Confining the equilibrium size of ³E′ in two electrons on four charges 2/3 (centred triangle)

Two electrons move in the continuum around fixed point charges: X(2), X(3) and X(4) form an equilateral triangle, at a distance R from X(1) at its centre. In atomic units Ĥ = h₁ + h₂ + 1/r₁₂ + C/R, with h = −∇²/2 − (2/3)/r_X(1) − (2/3)/r_X(2) − (2/3)/r_X(3) − (2/3)/r_X(4). Here C/R is the centres' exact repulsion, so C is 3·(4/9)/1 + 3·(4/9)/1.732 ≈ 2.103. The point group is D3h, with X(1) at (0, 0, 0)R, X(2) at (1.00, 0, 0)R, X(3) at (−0.50, 0.87, 0)R and X(4) at (−0.50, −0.87, 0)R. E(R) is the lowest level in ³E′ (transforming like x). Where is its minimum, with the shape held fixed?

Bounds are rounded outwards (lower ones down, upper ones up), C is rounded down in the bound for small R, and each chord's constant term comes from its rounded slope. Gaps and percentages come from the printed numbers, and the gaps are rounded up.

At each size, h is replaced by certified lower bounds on its levels, and 1/r₁₂ by the smaller (Q r₁₂ Q)⁻¹ on a set Q of orbital pairs. That is Bazley's lower bound on E, and it also gives a ρ below the next level. A normalized ψ of K correlated Gaussians gives the upper bound λ, with residual r = (Ĥ − λ)ψ. For a shift c that makes Ĥ + c positive, (Ĥ − E)(Ĥ − ρ)/(Ĥ + c) ≥ 0. This weighted form of Temple's inequality puts E within the gap μ(ρ + c)/(ρ − λ) of λ, for a certified μ ≥ ⟨r|(Ĥ + c)⁻¹|r⟩, rounded up far enough to cover the rounding of λ. An uncertified scan with a small basis locates the well and guides the choice of sizes. At R = 2.85, where ρ = −0.367 and c = 1.913:

K | λ | weighted gap
8 | −0.5937 | 0.00754·1.546/0.2267 ≤ 0.0515
16 | −0.5963 | 0.00176·1.546/0.2293 ≤ 0.0119
32 | −0.59703 | 0.000321·1.546/0.23003 ≤ 0.00216
64 | −0.597145 | 3.74×10⁻⁵·1.546/0.230145 ≤ 0.000252
128 | −0.5971573 | 5.39×10⁻⁶·1.546/0.2301573 ≤ 0.0000363
256 | −0.59715901 | 7.47×10⁻⁷·1.546/0.23015901 ≤ 0.00000502

The well's lowest upper bound is U = −0.59715901, at R = 2.85. Other sizes, each with its own c, can do with fewer Gaussians where they lie well above that:

R | Bazley | ρ | K | λ | weighted gap | best lower bound L | seconds
1.2 | −0.2984 | −0.014 | 8 | −0.2895 | 0.00891·2.934/0.2755 ≤ 0.0949 | −0.2984 | 13
2.2 | −0.5817 | −0.321 | 32 | −0.57852 | 0.000299·1.754/0.25752 ≤ 0.00204 | −0.58056 | 16
2.65 | −0.5988 | −0.357 | 128 | −0.5959335 | 4.65×10⁻⁶·1.6/0.2389335 ≤ 0.0000312 | −0.5959647 | 60
2.785 | −0.6000 | −0.364 | 256 | −0.59705923 | 6.98×10⁻⁷·1.551/0.23305923 ≤ 0.00000465 | −0.59706388 | 180
2.823 | −0.5996 | −0.366 | 256 | −0.59714891 | 6.60×10⁻⁷·1.54/0.23114891 ≤ 0.00000440 | −0.59715331 | 190
2.85 | −0.5997 | −0.367 | 256 | −0.59715901 | 7.47×10⁻⁷·1.546/0.23015901 ≤ 0.00000502 | −0.59716403 | 200
2.863 | −0.5997 | −0.367 | 256 | −0.59714874 | 7.54×10⁻⁷·1.529/0.23014874 ≤ 0.00000501 | −0.59715375 | 170
2.9 | −0.6000 | −0.368 | 256 | −0.59706815 | 5.90×10⁻⁷·1.517/0.22906815 ≤ 0.00000391 | −0.59707206 | 190
3.05 | −0.5985 | −0.373 | 128 | −0.5960470 | 4.78×10⁻⁶·1.508/0.2230470 ≤ 0.0000324 | −0.5960794 | 60
3.6 | −0.5883 | −0.381 | 64 | −0.586079 | 4.08×10⁻⁵·1.425/0.205079 ≤ 0.000284 | −0.586363 | 21
5.8 | −0.5314 | −0.444 | 8 | −0.5253 | 0.00861·1.304/0.0813 ≤ 0.1381 | −0.5314 | 9.4
12 | −0.4767 | −0.466 | 8 | −0.4712 | 0.00292·1.449/0.0052 ≤ 0.8137 | −0.4767 | 10

Scaling lengths by R turns R²Ĥ into a kinetic energy plus R times a fixed potential, so R²E is concave and lies above its chords. Between sizes a and b, R²(E − U) is therefore at least its own chord less |U|(R − a)(b − R). Give each size with L > U the reach w = R√((L − U)/|U|), rounded down. By Cauchy–Schwarz, E stays above U between two sizes whose reaches add up to more than the step between them:

R | L − U | w | w + next w, against the step
1.2 | 0.29875901 | 0.848 | 1.214 > 1
2.2 | 0.01659901 | 0.366 | 0.484 > 0.45
2.65 | 0.00119431 | 0.118 | 0.1531 > 0.135
2.785 | 0.00009513 | 0.0351 | 0.04382 > 0.038
2.823 | 0.00000570 | 0.00872 | —
2.85 | −0.00000502 | no reach | —
2.863 | 0.00000526 | 0.00849 | 0.04339 > 0.037
2.9 | 0.00008695 | 0.0349 | 0.1639 > 0.15
3.05 | 0.00107961 | 0.129 | 0.613 > 0.55
3.6 | 0.01079601 | 0.484 | 2.404 > 2.2
5.8 | 0.06575901 | 1.92 | 7.3 > 6.2
12 | 0.12045901 | 5.38 | —

For small R, uniting the centres and dropping the electrons' repulsion (1s 2s, charge 8/3) gives E ≥ −40/9 + 2.1031/R, which is at least −0.24 up to R = 0.5. Its reach there is 0.386, and 1.234 > 0.7 joins it to R = 1.2. Over R ≤ 12, then, E is lowest between R = 2.823 and 2.863 (±0.70%), which proves a local minimum. The chords there, rounded down to R²E ≥ 4.81353082 − 3.39087567R and 4.85411679 − 3.40511636R, keep E above −0.5971728 and −0.5971642, so that minimum is in [−0.5971728, −0.59715901]. Reaching R = 12 from there costs at least 0.12045901. The minimum is between 0.15271456 and 0.1527284 below separated centres with one 1s electron on a charge 2/3 and one 1s electron on another charge 2/3 (−2/9 − 2/9 = −4/9), a depth known to ±0.0045%. Other ways of breaking up, or of changing shape, may lie lower. Bazley's bounds alone first exceed U at R = 2.2 and 3.6, going outwards.